Torsional levels of 1-chloro-2-methylpropane

Let φ be the Cl–C–C–H dihedral angle of 1-chloro-2-methylpropane (SMILES CC(C)CCl). In cm⁻¹, on 2π-periodic functions,

H = −(d/dφ)F(d/dφ) + V, F = 0.828 + 0.001 cos φ − 0.087 cos 2φ,
V = 962 − 233 cos φ − 200 cos 2φ + 934 cos 3φ − 6 cos 4φ + 20 cos 5φ.

V was fitted to MP2/def2-TZVP energies along a relaxed scan (rms error 2 cm⁻¹), and F to the inverse reduced moment of inertia; the rounded numbers define H. Let E₀ < E₁ < … be the levels whose states are even in φ. Bound the ground level E₀ and the spacings above it, and find what they prove about the shape of 1-chloro-2-methylpropane. All claims are about this model, not about experiment.

Bounds, including derived ones, the tabulated min U and any figure marked "at least" or "at most", are rounded outwards (lower ones down, upper ones up). Percentages come from the printed numbers.

Between 0° and 180°, V peaks at 0° (1477.0) and 120° (2105.6). The well at 56° has V = 0.575 and V″ = 7883.80, so its harmonic quantum is √(2·0.859859·7883.80) = 116.438 and its harmonic ground level 58.794. The well at 180° has V = 35.000 and V″ = 9569.00, so its harmonic quantum is √(2·0.740000·9569.00) = 119.005 and its harmonic ground level 94.503.

For any S(φ), Barta's inequality with exp S gives E₀ ≥ min U, where U = V − (FS′)′ − FS′². A cosine series S makes U a polynomial in cos φ, whose minimum is checked by Sturm's theorem.

S = 11 cos φ − 5 cos 2φ gives U ≈ 867.9 − 132.4 cos φ − 159.0 cos 2φ + 836.7 cos 3φ + 34.5 cos 4φ + 24.8 cos 5φ − 2.2 cos 6φ, with the minima 11.9 at 55° and 12.1 at 180°.

S = −1.078 cos φ + 3.65 cos 2φ − 8.17 cos 3φ gives a U with the minima 56.49 at 53°, 56.52 at 64° and 56.69 at 165°.

S = 3.746 cos φ − 0.819 cos 2φ − 5.864 cos 3φ − 0.991 cos 4φ gives a U with the minima 57.13 at 51°, 57.12 at 61° and 57.12 at 180°.

cosines in S | best min U found | distance to the upper bound 58.256859, relative to the zero-point energy 57.7 | time
1 | 0.5 | 100% | 60 ms
2 | 11.9 | 80% | 90 ms
3 | 56.4 | 3.2% | 100 ms
4 | 57.1 | 2.0% | 200 ms
6 | 58.200 | 0.099% | 400 ms
8 | 58.242 | 0.026% | 600 ms
12 | 58.25656 | 0.00052% | 1.1 s

Excited levels need another argument. Keep cos mφ for m ≤ M. Within the omitted waves H ≥ 0.74m², and only the first 5 of them couple back, so a finite matrix bounds every level from below. That floor passes E₁ only from m ≈ √(94.18/0.74) = 11.3. The upper ends are Ritz values, and the results after this table use M = 48.

M | E₀ | E₁ | time
8 | [−206, 113] | [−192, 160] | 9 ms
16 | [−62, 61] | [−33, 99] | 10 ms
24 | [58.192, 58.280] | [93.49, 94.29] | 20 ms
32 | [58.25676, 58.25692] | [94.1795, 94.1811] | 30 ms
40 | [58.256858, 58.256859] | [94.180494, 94.180497] | 40 ms
48 | [58.256858, 58.256859] | [94.180495, 94.180496] | 50 ms

In this table Barta's bound with 4 cosines is passed at M = 24. The lowest harmonic level, 58.794, is too high by at least 0.53.

With E₁ in [94.180495, 94.180496], the spacing E₁ − E₀ is 35.923 to 35.924. The same truncation works in the other sector, where the bounds are subtracted before rounding. Among sin mφ, the lowest level is at most 4×10⁻⁹ above E₀. E₀ is about 1418.7 below the lowest peak, at 0°.

Which levels belong to the well at 180°? A Ritz vector's residual, over the certified distance to the neighbouring levels, bounds the error in any probability (Davis–Kahan), here by 3×10⁻⁵. The weights from 120° to 180°, with its symmetric images, are:

level | energy | weight
E₀ | [58.256858, 58.256859] | ≤ 0.001
E₁ | [94.180495, 94.180496] | ≥ 0.999

So E₁ is the first of these levels to lie mostly in that range, and it is below the well's rim, 2105.6. That conformer of 1-chloro-2-methylpropane is 35.923 to 35.924 cm⁻¹ above the ground level. Against the well at 56°, the minima alone would say 34.43, and the harmonic levels 35.71.

Gaps and ratios use the printed bounds unless stated. Intermediate decimals and uncertified values are each rounded from full precision, but the harmonic levels and the differences between wells use the printed ones.